Cutting a seven-site piece of the square lattice into fragments: lower bounds in the Hubbard model

The sites, with one orbital each, lie on a square grid:

     1
 2   3   4
     5   6   7

The seven nearest-neighbour bonds are 2–3–4, 5–6–7, 1–3, 3–5 and 4–6. The Hamiltonian is H = −Σ tᵢⱼhᵢⱼ + U Σ nᵢ↑nᵢ↓, where hᵢⱼ = Σσ (c†ᵢσ cⱼσ + h.c.) hops along a bond. The hopping tᵢⱼ is 2 on 4–6 and 5–6, and 1 on the other bonds, with U = 8.

We bound E₀, the lowest energy of this finite lattice model with five electrons, using interacting pieces of at most six sites.

Bounds are rounded outwards (lower ones down, upper ones up), unless marked “about”. Gaps and percentages come from the printed numbers.

From above, the best determinant found, with Sᶻ = 3/2, gives −5.436 and a Lanczos vector of spin 1/2 over 735 determinants gives E₀ ≤ −6.478, with a hopping energy of −7.55. For a lower bound, put xᵢ = nᵢ − 1 and qᵢ = xᵢ²/2. Since Σxᵢ = −2, the on-site terms equal 8Σqᵢ − 8, and any multiple μ(Σxᵢ + 2) can be subtracted. If H is cut into pieces, E₀ is at least the sum of their lowest eigenvalues, each taken over all electron numbers N and spins S (Anderson's bound).

Start with the bonds. Each term is shared equally among those of the seven pieces that contain it. Here μ = −4.2, which leaves a constant of 0.4. Like pieces share a row.

piece | how many | N, S | energy ≥
−h₁₃ + 8q₁ + 2q₃ + 4.2x₁ + 1.05x₃ | 2 | 1, 1/2 | −1.128
−h₃₄ + 2q₃ + 4q₄ + 1.05x₃ + 2.1x₄ | 2 | 1, 1/2 | −1.076
−2h₄₆ + 4q₄ + (8/3)q₆ + 2.1x₄ + 1.4x₆ | 2 | 2, 0 | −2.692
−h₆₇ + (8/3)q₆ + 8q₇ + 1.4x₆ + 4.2x₇ | 1 | 1, 1/2 | −1.136

So E₀ ≥ 0.4 − 2×1.128 − 2×1.076 − 2×2.692 − 1.136 = −10.528. The pieces' ground states disagree: ⟨q₄⟩ is 0.157 in {4, 6} but 0.256 in {3, 4} (the symmetry-averaged trial state has 0.213). Moving a little of a term to the piece where it contributes the higher energy raises the sum.

The next table tunes the shares, then adds a free-electron piece that spans the whole graph (its minimum is −Σ|one-electron levels|), and then lets overlapping pieces trade terms Sᵢ·Sⱼ, xᵢxⱼ and longer hops that cancel in the sum. Each entry has its own tuned μ. A piece that lies inside a larger one is dropped. A linking piece is a bond that those rings miss, with its neighbours if that makes at most six.

pieces | how many | sites in each | equal | tuned | free piece | trades | gap/hopping energy | seconds
bonds | 7 | 2 | −10.482 | −9.818 | −8.146 | −8.146 | 22% | 0.6
stars (a site and its neighbours) | 4 | 3–5 | −7.961 | −7.036 | −7.013 | −6.963 | 6.4% | 2.7
connected triples | 11 | 3 | −9.071 | −8.665 | −7.992 | −7.694 | 16% | 2.0
squares with linking pieces | 3 | 4–5 | −7.096 | −6.737 | −6.737 | −6.729 | 3.3% | 2.3
connected sets of four | 12 | 4 | −8.080 | −6.838 | −6.838 | −6.822 | 4.6% | 3.8
bonds with all their neighbours | 2 | 5–6 | −6.791 | −6.571 | −6.571 | −6.551 | 0.97% | 8.7

For the bonds with all their neighbours, the three steps remove 70%, 0% and 6% of the equal shares' gap. Without the free piece, the tuned bonds do worse than simply dropping U, which gives about −9.37.

Here is a whole certificate on the bonds with all their neighbours, with the shares from the column “trades” rounded. Here μ = −2.95, which leaves a constant of −2.1. One piece is left with no terms. A piece's slack is its mean in the trial state less its bound.

piece | copies | N, S | energy ≥ | slack
−(h₁₃ + h₂₃) − 0.57(h₃₄ + h₃₅) − 0.07h₃₆ − 0.15h₄₅ − 0.6(h₄₆ + h₅₆) + 8(q₁ + q₂) + 7.18q₃ + 3.65(q₄ + q₅) + 2.44q₆ + 2.95(x₁ + x₂) + 3.05x₃ + 1.29(x₄ + x₅) + 0.44x₆ + 0.41(x₃x₄ + x₃x₅) + 0.34x₃x₆ + 0.06x₄x₅ − 0.08(x₄x₆ + x₅x₆) − 0.27(S₃·S₄ + S₃·S₅) − 0.39S₃·S₆ − 0.05S₄·S₅ − 0.51(S₄·S₆ + S₅·S₆) | 1 | 4, 0 | −1.556 | 0.021
−0.43(h₃₄ + h₃₅) + 0.07h₃₆ + 0.15h₄₅ − 1.4(h₄₆ + h₅₆) − h₆₇ + 0.82q₃ + 4.35(q₄ + q₅) + 5.56q₆ + 8q₇ − 0.1x₃ + 1.66(x₄ + x₅) + 2.51x₆ + 2.95x₇ − 0.41(x₃x₄ + x₃x₅) − 0.34x₃x₆ − 0.06x₄x₅ + 0.08(x₄x₆ + x₅x₆) + 0.27(S₃·S₄ + S₃·S₅) + 0.39S₃·S₆ + 0.05S₄·S₅ + 0.51(S₄·S₆ + S₅·S₆) | 1 | 4, 0 | −2.897 | 0.054

So E₀ ≥ −2.1 − 1.556 − 2.897 = −6.553. The slacks add up to 0.075, which is this certificate's gap, and 72% of that lies in the piece on {3, 4, 5, 6, 7}. The best entry in the table of all the cuts gives −6.551 ≤ E₀ ≤ −6.478.